Beyond T2 with three-electron density matrices: fulminic acid (HCNO), (8e, 8o)

The model geometry is linear, with these bond lengths in Å: C–N 1.16; N–O 1.19; C–H 1.07. H is the Coulomb Hamiltonian of 8 electrons in the 8 natural orbitals of a ¹A₁ CASSCF/cc-pVDZ solution, with 7 inner orbitals (5 a₁, 1 b₁, 1 b₂) kept full. This finite model is defined by its integrals in double precision, and its lower bounds say nothing about the continuum.

Orbitals (C2v labels; main atomic weights):
1 (a₁): σ(C–N); N 2p 33%, C 2s 27%, N 2s 23%
2 (a₁): σ(C–H); C 2p 39%, H 1s 37%
3 (b₁), 4 (b₂): π(C–N); C 2p 52%, N 2p 42%
5 (b₁), 6 (b₂): π*(C–N, N–O); C 2p 47%, N 2p 41%
7 (a₁): σ*(C–N, C–H); C 2s 49%, H 1s 28%
8 (a₁): σ*(C–N, C–H); C 2p 43%, H 1s 30%

The determinant Φ with occupations |22220000⟩ lies at −167.6409 hartree. E is H's lowest singlet eigenvalue, in millihartree (mEh) from there, and −E will be called the correlation energy. How much of the gap that the two-electron conditions leave do the four three-electron conditions close, and which of them matter?

Energy bounds are rounded outwards (lower ones down, upper ones up). The gaps and percentages that follow come from the printed numbers, except the last sentence's shares, which are rounded to add up to 100%.

⟨H⟩ is linear in the one- and two-electron density matrices (the moments), so its minimum under conditions that every state obeys is a lower bound, here certified in interval arithmetic. The minimizing moments are called the optimum. With annihilators a, occupations n = a†a and their total N, ⟨B†B⟩ ≥ 0 for any linear combination B of monomials aa (D), a†a† (Q) or a†a (G). For aaa (T1) or a†aa (T2), the three-electron terms cancel in ⟨B†B + BB†⟩ ≥ 0. The moments are spin-invariant, and obey the sum rules ⟨X(N − 8)⟩ = ⟨XS_z⟩ = 0 for X = 1 or a†a.

Full CI (492 ¹A₁ functions) gives a state Ψ with the leading weights |22220000⟩ 0.922, |22111100⟩ 0.018, |22022000⟩ 0.015, |22200200⟩ 0.015, |12121010⟩ 0.0045, |12210110⟩ 0.0045. Ψ proves E ≤ −139.9818 and is numerically exact, so a lower bound's gap to that is its own slack. With two-electron moments alone:
conditions | E ≥ | gap | gap over −E | seconds
DQG | −154.90 | 14.9182 | 11% | 0.4
DQG+T1 | −145.61 | 5.6282 | 4.0% | 0.7
DQG+T1+T2 | −140.904 | 0.9222 | 0.66% | 3.4

T1 and T2 each ask only that a sum of two squares be positive. With three-electron moments as further unknowns, each square can be held positive alone: ⟨B†B⟩ ≥ 0 for B of type aaa (D3) and a†a†a† (Q3), which add up to T1, and a†aa (E3) and a†a†a (F3), which add up to T2. The sum rules, now also with X = a†a†aa, tie the 56 electron triples to the 28 pairs. The unknowns grow from 352 to 4,488, and the new conditions are matrices of these sizes, by spatial symmetry.
operators | a₁ | a₂ | b₁ | b₂
D3, Q3, spin 1/2 | 52 | 32 | 42 | 42
D3, Q3, spin 3/2 | 12 | 16 | 14 | 14
E3, F3, spin 1/2 | 160 | 96 | 128 | 128
E3, F3, spin 3/2 | 64 | 48 | 56 | 56

Each line below adds some of them to DQG+T1+T2. An eigenvalue is the least value of a condition's mean square over B with coefficients of norm 1, and the last column has those below −10⁻⁵ of the conditions left out, at the optimum found. That optimum is uncertified. Its three-electron moments do not enter ⟨H⟩ and need not be unique, so one violated inequality can sometimes be mended at no cost, even where the whole condition cannot.
added | E ≥ | gap over −E | share of the DQG+T1+T2 gap closed | seconds | eigenvalues
D3 and Q3 | −140.904 | 0.66% | 0% | 122 | E3 −0.0065, F3 −0.0068
E3 | −140.187 | 0.15% | 78% | 105 | D3 −0.00002, Q3 −0.00039, F3 −0.00072
F3 | −140.1624 | 0.13% | 80% | 86 | D3 −0.00028, Q3 −0.00001, E3 −0.00055
E3 and F3 | −140.0426 | 0.043% | 93% | 117 | –
all four | −140.0418 | 0.043% | 93% | 110 | –

With D3 and Q3, the optimum violates F3, for example on orbitals 2 [σ(C–H)], 3 [π(C–N)], 5 [π*(C–N, N–O)] and 8 [σ*(C–N, C–H)]. Take B₁ = a†₅↑a†₈↑a₃↓ and B₂ = a†₂↑a†₅↑a₅↓.
rounded mean of | Ψ | optimum
B₁†B₁ = n₃↓(1−n₅↑)(1−n₈↑) = n₃↓ − n₃↓n₅↑ − n₃↓n₈↑ + n₃↓n₅↑n₈↑ | 0.95192 | 0.95103
B₂†B₂ = (1−n₂↑)(1−n₅↑)n₅↓ | 0.00060 | 0.00041
B₁†B₂ = −(1−n₅↑)a†₂↑a†₃↓a₈↑a₅↓ | −0.02108 | −0.02160
In the last column the cross term's size exceeds the Cauchy–Schwarz limit √(0.95103×0.00041) = 0.01975. For B = B₁ + 36B₂, ⟨B†B⟩ = 0.95103 + 1296×0.00041 − 72×0.02160 = −0.07281, against 0.21176 in Ψ. T2 lets this pass, because the optimum's ⟨BB†⟩ is about 17, which makes up for it. Imposing this 2×2 block alone gains next to nothing.

With E3, the optimum violates F3, for example on orbitals 1 [σ(C–N)], 2 [σ(C–H)], 3 [π(C–N)] and 7, 8 [σ*(C–N, C–H)]. Take B₁ = a†₇↑a†₈↑a₃↓ and B₂ = a†₁↑a†₂↑a₃↓.
rounded mean of | Ψ | optimum
B₁†B₁ = n₃↓(1−n₇↑)(1−n₈↑) = n₃↓ − n₃↓n₇↑ − n₃↓n₈↑ + n₃↓n₇↑n₈↑ | 0.95360 | 0.95337
B₂†B₂ = (1−n₁↑)(1−n₂↑)n₃↓ | 0.00012 | 0.00002
B₁†B₂ = n₃↓a†₁↑a†₂↑a₈↑a₇↑ | −0.00781 | −0.00787
In the last column the cross term's size exceeds the Cauchy–Schwarz limit √(0.95337×0.00002) = 0.00437. For B = B₁ + 80B₂, ⟨B†B⟩ = 0.95337 + 6400×0.00002 − 160×0.00787 = −0.17783, against 0.47200 in Ψ. T2 lets this pass, because the optimum's ⟨BB†⟩ is about 171, which makes up for it. Imposing this 2×2 block alone gains next to nothing.

With F3, the optimum violates E3, for example on orbitals 1 [σ(C–N)], 2 [σ(C–H)] and 7, 8 [σ*(C–N, C–H)]. Take B₁ = a†₇↓a₂↑a₁↑, B₂ = a†₇↓a₈↑a₇↑ and B₃ = a†₈↓a₈↑a₇↑.
rounded mean of | Ψ | optimum
B₁†B₁ = n₁↑n₂↑(1−n₇↓) = n₁↑n₂↑ − n₁↑n₂↑n₇↓ | 0.975884 | 0.975686
B₂†B₂ = n₇↑(1−n₇↓)n₈↑ | 0.000105 | 0.000119
B₃†B₃ = n₇↑n₈↑(1−n₈↓) | 0.000107 | 0.000065
B₁†B₂ = (1−n₇↓)a†₁↑a†₂↑a₈↑a₇↑ | −0.008233 | −0.008301
B₁†B₃ = a†₁↑a†₂↑a₇↓a†₈↓a₈↑a₇↑ = a†₁↑a†₂↑a†₈↓a₈↑a₇↓a₇↑ | 0.000047 | 0.000042
B₂†B₃ = −n₇↑n₈↑a†₈↓a₇↓ | −0.000018 | −0.000071
For B = B₁ + 86B₂ + 77B₃, the last column gives ⟨B†B⟩ = 0.975686 + 7396×0.000119 + 5929×0.000065 − 172×0.008301 + 154×0.000042 − 13244×0.000071 = −0.120433, against 0.739637 in Ψ. T2 lets this pass, because the optimum's ⟨BB†⟩ is about 32, which makes up for it. Imposing this 3×3 block alone gains next to nothing.

The optima can be compared with Ψ. In this selection, n with no arrow counts both spins, and S is an orbital's spin.
rounded mean of | Ψ | all four | DQG+T1+T2 | DQG
n₁ | 1.983 | 1.983 | 1.982 | 1.979
n₂ | 1.979 | 1.979 | 1.979 | 1.975
n₃, n₄ | 1.938 | 1.938 | 1.937 | 1.929
n₅, n₆ | 0.061 | 0.061 | 0.063 | 0.070
n₇ | 0.026 | 0.026 | 0.026 | 0.031
n₈ | 0.013 | 0.013 | 0.013 | 0.018
a†₅↑a†₅↓a₃↓a₃↑ | −0.123 | −0.123 | −0.124 | −0.125
a†₇↑a†₇↓a₂↓a₂↑ | −0.055 | −0.055 | −0.055 | −0.063
a†₈↑a†₈↓a₂↓a₂↑ | −0.039 | −0.039 | −0.039 | −0.047
S₃·S₅ | −0.014 | −0.014 | −0.014 | −0.016
S₃·S₄ | −0.007 | −0.007 | −0.008 | −0.011

So −140.0418 ≤ E ≤ −139.9818. The three-electron conditions divide the gap by about 0.9222/0.0600 = 15, for 32 times the run time. What is left is the sum of the certificate's squares in Ψ. In the one found, before rounding, F3 holds 50%, E3 holds 47% and the others 3%.